¹³⁵Sn in the f7/2–p3/2–p1/2–h9/2–f5/2 shell model with a contact force

¹³⁵Sn is modelled as three neutrons outside an inert ¹³²Sn core, in the finite basis of the orbits 1f7/2, 2p3/2, 2p1/2, 0h9/2 and 1f5/2 at ε = 0, 0.9, 1.4, 1.6 and 2 MeV. They interact only through the contact force −C b³ δ(r₁ − r₂), for oscillator orbitals of length b, with C = 50 MeV. Bound the ground-state energy E, the lowest of 417 levels.

Bounds are rounded outwards (lower ones down, upper ones up). Gaps come from the printed numbers, and each set of other percentages is rounded to sum to 100%, counting any unlisted rest.

Some diagonal elements of the interaction V, in MeV:
f7/2–f7/2, J = 0, 2, 4, 6: −1.73, −0.41, −0.20, −0.10
f7/2–p3/2, J = 2…5: −0.55, 0, −0.17, 0
f7/2–p1/2, J = 3, 4: 0, −0.24
p3/2–p3/2, J = 0, 2: −1.45, −0.29
p3/2–p1/2, J = 1, 2: 0, −0.58
p1/2–p1/2, J = 0: −0.72
Between J = 0 pairs in f7/2, p3/2, p1/2, h9/2, f5/2, V ≈ [−1.73, −0.76, −0.54, −0.95, −1.50; −0.76, −1.45, −1.02, −0.57, −0.66; −0.54, −1.02, −0.72, −0.40, −0.46; −0.95, −0.57, −0.40, −1.97, −0.82; −1.50, −0.66, −0.46, −0.82, −1.30].

Average over all determinants of (f7/2)³. Pair counts times means of the unrounded V are 3·(−0.247) for f7/2–f7/2. With Σε = 0, this centroid gives E ≤ −0.74.

H is the sum over 3 pairs of V + (ε₁ + ε₂)/2, whose lowest eigenvalues are at least −3.731 (J = 0), −1.015 (J = 2), −0.479 (J = 0) and −0.443 (J = 4). So E ≥ 3·(−3.731) ≥ −11.20. By Sasaki's bound one pair state holds at most (3 − 1)/2 = one pair, so filling the multiplets gives E ≥ 1·(−3.731) + 2·(−1.015) ≥ −5.77.

Minimizing ⟨H⟩ over two-body density matrices that obey necessary conditions gives a lower bound. Coupled to good angular momentum, the matrix has 241 entries. D, Q and G require ⟨O†O⟩ ≥ 0 for O = aa, a†a† and a†a, and T1 and T2 require ⟨O†O + OO†⟩ ≥ 0 for a†a†a† and a†a†a, in blocks labelled by the rank of O. Where a row's optimum clearly violates a block not yet imposed, one is named.
conditions | blocks, largest size | E ≥ | gap | violated eigenvalue | time
D | 9, 11 | −11.20 | 369% | G(1): −0.18 | 50 ms
DQ | 18, 11 | −11.20 | 369% | G(1): −0.18 | 0.1 s
DG | 19, 20 | −4.63 | 74% | T2(3/2): −0.0042 | 0.3 s
DQG | 28, 20 | −4.63 | 74% | T2(3/2): −0.0042 | 0.4 s
+T1 | 40, 65 | −4.63 | 74% | T2(3/2): −0.0042 | 3 s
+T2 | 53, 204 | −4.62 | 74% | – | 52 s
From above, Hartree–Fock (0.4 s) gives −1.15 and diagonalization (417 states, 20 ms) gives −2.97. So −4.62 ≤ E ≤ −2.97 MeV, with the lower bound from the +T2 row, whose own certificate isn't printed. Gaps to that upper bound are shares of 2.23 MeV, the trial state's gain below the centroid.

In the trial state, the DQG certificate's squares make up its gap of 1.66 MeV (G 99%, D 1%). Of its 10 G blocks, these matter most. Listed, from unrounded values, are the lowest eigenvalue at the DQ optimum, the MeV lost if the block is dropped, its squares' value in the trial state, and the main transitions in its leading square.
block | eigenvalue | loss | value | transitions
(1) | −0.18 | 0.44 | 0.47 | 32% f5/2→f7/2, 26% h9/2→h9/2, 9% f5/2→f5/2
(3) | −0.18 | 0.16 | 0.50 | 20% p1/2→f7/2, 19% f5/2→f7/2, 14% h9/2→h9/2
(5) | −0.18 | 0.10 | 0.26 | 76% h9/2→h9/2, 8% h9/2→f5/2, 4% f5/2→h9/2

The orbits' occupations (uncertified), and the number of pairs in the fullest J = 0 state, with I the total spin:
optimum | f7/2 | p3/2 | p1/2 | h9/2 | f5/2 | pairs | ⟨I²⟩
DQ | 1.43 | 0.47 | 0.19 | 0.45 | 0.46 | 3.00 | −39.6
DQG | 1.94 | 0.37 | 0.13 | 0.27 | 0.29 | 1.41 | 0.0
+T1 | 1.94 | 0.37 | 0.13 | 0.27 | 0.29 | 1.41 | 0.0
+T2 | 1.94 | 0.37 | 0.13 | 0.28 | 0.29 | 1.41 | 0.0
Hartree–Fock | 2.93 | 0.06 | 0.01 | <0.001 | 0.01 | 0.23 | 15.9
diagonalization | 2.28 | 0.26 | 0.09 | 0.18 | 0.19 | 0.84 | 15.8
The +T2 optimum is still no state, as an odd number of nucleons has ⟨I²⟩ ≥ 3/4.

The lowest level of each of these spins, with the same H, has these two lower bounds and upper bound:
I | DQG | +T2 | E ≤
1/2 | −4.62 | −4.60 | −1.81
3/2 | −4.58 | −4.52 | −2.26
5/2 | −4.50 | −4.36 | −1.32
7/2 | −4.35 | −4.12 | −2.97
9/2 | −4.08 | −3.77 | −1.62
11/2 | −3.67 | −3.31 | −0.89
13/2 | −3.14 | −2.73 | 0.30
These figures can't order I = 1/2, 3/2, 5/2, 9/2 or 11/2 against I = 7/2. Above the I = 7/2 level, I = 13/2 lies at 0.24 to 4.42 MeV.